Order of two Bloch levels at X in a face-centred cubic lattice with space group Fd3̄m

A particle in the infinite continuum has H = −∇² + V, with

V = −0.3 C₁ + 0.6 C₂
C₁ = cos(3x + y + z) + cos(3x + y − z) + cos(3x − y + z) − cos(3x − y − z) + cyclic
C₂ = cos 4x + cos 4y + cos 4z

Lengths are in units of a/2π and energies of (2πħ/a)²/2m, for a cube of side a. Reciprocal vectors G = (h, j, l) have integer entries that are all even or all odd, and |G|² = h² + j² + l².

At Bloch vector k = (1, 0, 0), sector A is even under (x, y, z) → (x, z, y), and odd under (−x + π/2, −y + π/2, z). Sector B is even under (x, z, y), and odd under (−x, y + π/2, z + π/2) and (x, −z + π/2, −y + π/2). Bound their lowest levels, E_A and E_B, and Δ = E_B − E_A. “+ cyclic” adds the two images, under x → y → z → x, of all the terms before it in its sum.

Bounds are rounded outwards (lower ones down, upper ones up), and each term in a sum's upper bound is rounded up. Percentages and bounds on Δ come from the printed numbers.

Term by term V ≥ −(0.3×12 + 0.6×3) = −5.4, and subdividing the cell proves V ≥ v = −4.35.

Sector A has symmetrized waves of kinetic energy 1, 2, 5, …, of which eleven are needed.

function | kinetic energy t | mean square
f₁ = cos x − sin x | 1 | 1
f₂ = sin 2x sin(y + z) − sin 2x cos(y − z) | 6 | 1/2
f₃ = cos 2x sin(y + z) + cos 2x cos(y − z) | 6 | 1/2
f₄ = cos 3x + sin 3x | 9 | 1
f₅ = cos(3y + z) + sin(3y − z) + cos(y + 3z) − sin(y − 3z) | 10 | 2
f₆ = [cos(3y + z) − sin(3y − z) + cos(y + 3z) + sin(y − 3z)] cos 2x | 14 | 1
f₇ = [cos(3y + z) + sin(3y − z) + cos(y + 3z) − sin(y − 3z)] sin 2x | 14 | 1
f₈ = cos x cos 4y − sin x cos 4y + cos x cos 4z − sin x cos 4z | 17 | 1
f₉ = sin 4x sin(y + z) + sin 4x cos(y − z) | 18 | 1/2
f₁₀ = cos 4x sin(y + z) − cos 4x cos(y − z) | 18 | 1/2
f₁₁ = cos 5x − sin 5x | 25 | 1

C₁f₁ = −f₂ + f₃ + f₅ + f₆ − f₇ − f₉ − f₁₀
C₂f₁ = (1/2) f₄ + f₈ + (1/2) f₁₁
Vf₁ = 0.3 f₂ − 0.3 f₃ + 0.3 f₄ − 0.3 f₅ − 0.3 f₆ + 0.3 f₇ + 0.6 f₈ + 0.3 f₉ + 0.3 f₁₀ + 0.3 f₁₁

So f₁ has energy θ = 1, and squared couplings (after normalization) w₂ = 0.3²/2 = 0.045, w₃ = 0.3²/2 = 0.045, w₄ = 0.3² = 0.09, w₅ = 0.3²×2 = 0.18, w₆ = 0.3² = 0.09, w₇ = 0.3² = 0.09, w₈ = 0.6² = 0.36, w₉ = 0.3²/2 = 0.045, w₁₀ = 0.3²/2 = 0.045 and w₁₁ = 0.3² = 0.09. W = V − v is nonnegative with mean 4.35 in f₁, so Cauchy–Schwarz gives W ≥ |Wf₁⟩⟨Wf₁|/⟨f₁, Wf₁⟩ (Aronszajn). This rank-one term lifts the lowest level of −∇² + v from −3.35 to at least E, for any E between that and the next level, −2.35, at which Σ w/(t + v − E) ≤ 4.35²/(E + 3.35) − 4.35. At E = −2.36 the left side is 0.09/4.01 + 0.09/7.01 + 0.18/8.01 + 0.18/12.01 + 0.36/15.01 + 0.09/16.01 + 0.09/23.01 ≤ 0.023 + 0.013 + 0.023 + 0.015 + 0.024 + 0.006 + 0.004 = 0.108 and the right is at least 14.763, so E_A ≥ −2.36. V averages 0 in f₈, so f₁ + u f₈ has energy (1 + 1.2 u + 17 u²)/(1 + u²), and u = −0.037 gives E_A ≤ 0.98.

Sector B starts at t = 2, 5, 6, …, of which nine are needed.

function | t | mean square
g₁ = cos(y + z) | 2 | 1/2
g₂ = cos x cos 2y + cos x cos 2z | 5 | 1/2
g₃ = cos(3y − z) + cos(y − 3z) | 10 | 1
g₄ = cos 3x cos 2y + cos 3x cos 2z | 13 | 1/2
g₅ = sin 3x sin(2y + 2z) | 17 | 1/4
g₆ = sin x sin 4y + sin x sin 4z | 17 | 1/2
g₇ = cos 4x cos(y + z) | 18 | 1/4
g₈ = cos x cos(4y + 2z) + cos x cos(2y + 4z) | 21 | 1/2
g₉ = cos(5y + z) + cos(y + 5z) | 26 | 1

C₁g₁ = g₂ + g₄ − g₅ − g₆ + g₈
C₂g₁ = (1/2) g₃ + g₇ + (1/2) g₉
Vg₁ = −0.3 g₂ + 0.3 g₃ − 0.3 g₄ + 0.3 g₅ + 0.3 g₆ + 0.6 g₇ − 0.3 g₈ + 0.3 g₉

Here θ = 2, and w₂ = 0.3² = 0.09, w₃ = 0.3²×2 = 0.18, w₄ = 0.3² = 0.09, w₅ = 0.3²/2 = 0.045, w₆ = 0.3² = 0.09, w₇ = 0.6²/2 = 0.18, w₈ = 0.3² = 0.09 and w₉ = 0.3²×2 = 0.18. Now W has mean 4.35, and E = 0.6 lies between −2.35 and 0.65. The sum is 0.09/0.05 + 0.18/5.05 + 0.09/8.05 + 0.135/12.05 + 0.18/13.05 + 0.09/16.05 + 0.18/21.05 ≤ 1.800 + 0.036 + 0.012 + 0.012 + 0.014 + 0.006 + 0.009 = 1.889, against 4.35²/2.95 − 4.35 ≥ 2.064, so E_B ≥ 0.6. V averages 0.3 in g₂, so g₁ + u g₂ has energy (2 − 0.6 u + 5.3 u²)/(1 + u²), and u = 0.09 gives E_B ≤ 1.98.

So far −0.38 ≤ Δ ≤ 4.34, which leaves the order open. Now let P project on a sector's n functions of least kinetic energy, listed above or not. Ritz's upper bound ignores the rest. Schur's lower bound keeps the couplings to them, but lowers V to −4.35 among them. Aronszajn's lowers W = V + 4.35 ≥ 0 to WP(PWP)⁻¹PW, and also bounds the second level, which Temple's inequality needs.

sector | n | Ritz (upper) | Schur | Aronszajn | Temple | (upper − best lower)/splitting | time
A | 1 | 1.00 | −2.36 | −2.36 | no bound | 331% | 4 ms
A | 3 | 1.00 | 0.76 | 0.77 | −0.70 | 23% | 5 ms
A | 8 | 0.98 | 0.86 | 0.86 | −0.11 | 12% | 5 ms
A | 18 | 0.9058 | 0.9002 | 0.9003 | 0.7884 | 0.54% | 6 ms
A | 40 | 0.90132 | 0.90118 | 0.90118 | 0.89614 | 0.014% | 10 ms
A | 88 | 0.9011960 | 0.9011940 | 0.9011940 | 0.9010700 | 0.00020% | 23 ms
B | 1 | 2.00 | 0.58 | 0.60 | no bound | 138% | 4 ms
B | 3 | 1.973 | 1.877 | 1.880 | 1.681 | 9.2% | 5 ms
B | 8 | 1.947 | 1.906 | 1.907 | 1.777 | 3.9% | 5 ms
B | 19 | 1.91663 | 1.91644 | 1.91644 | 1.91488 | 0.019% | 6 ms
B | 43 | 1.916485 | 1.916467 | 1.916467 | 1.916216 | 0.0018% | 10 ms

Hence 1.0152710 ≤ Δ ≤ 1.0152910, and A is lower. Among all the levels at this k (uncertified), E_A is shared by bands 1 and 2 and E_B is shared by bands 5 and 6.

First-order perturbation theory gives Δ = 1. Second order gives 1 − 0.09/5 − 0.09/8 − 0.18/9 − 0.18/13 − 0.36/16 − 0.09/17 − 0.09/24 ≈ 0.9054 for A, which is provably too high, by about 0.41% of |Δ|. For B it gives 2 − 0.09/3 − 0.18/8 − 0.09/11 − 0.135/15 − 0.18/16 − 0.09/19 − 0.18/24 ≈ 1.9068, which is provably too low, by about 0.95% of |Δ|.

Against E_B ≈ 1.91647 (from a more precise calculation), at n = 8 the Ritz value, 1.94611, is 0.02964 too high and the Schur bound, 1.90661, is 0.00986 too low. The omitted part of the state has mean kinetic energy 19 and mean potential −0.1 (uncertified), where the bound assumes −4.35. Giving every omitted function the least of their kinetic energies, 17, makes the Schur bound 1.89633, which multiplies its error by 2.0. Using the floor −5.4 instead makes the Schur bound 1.90307, which multiplies its error by 1.4.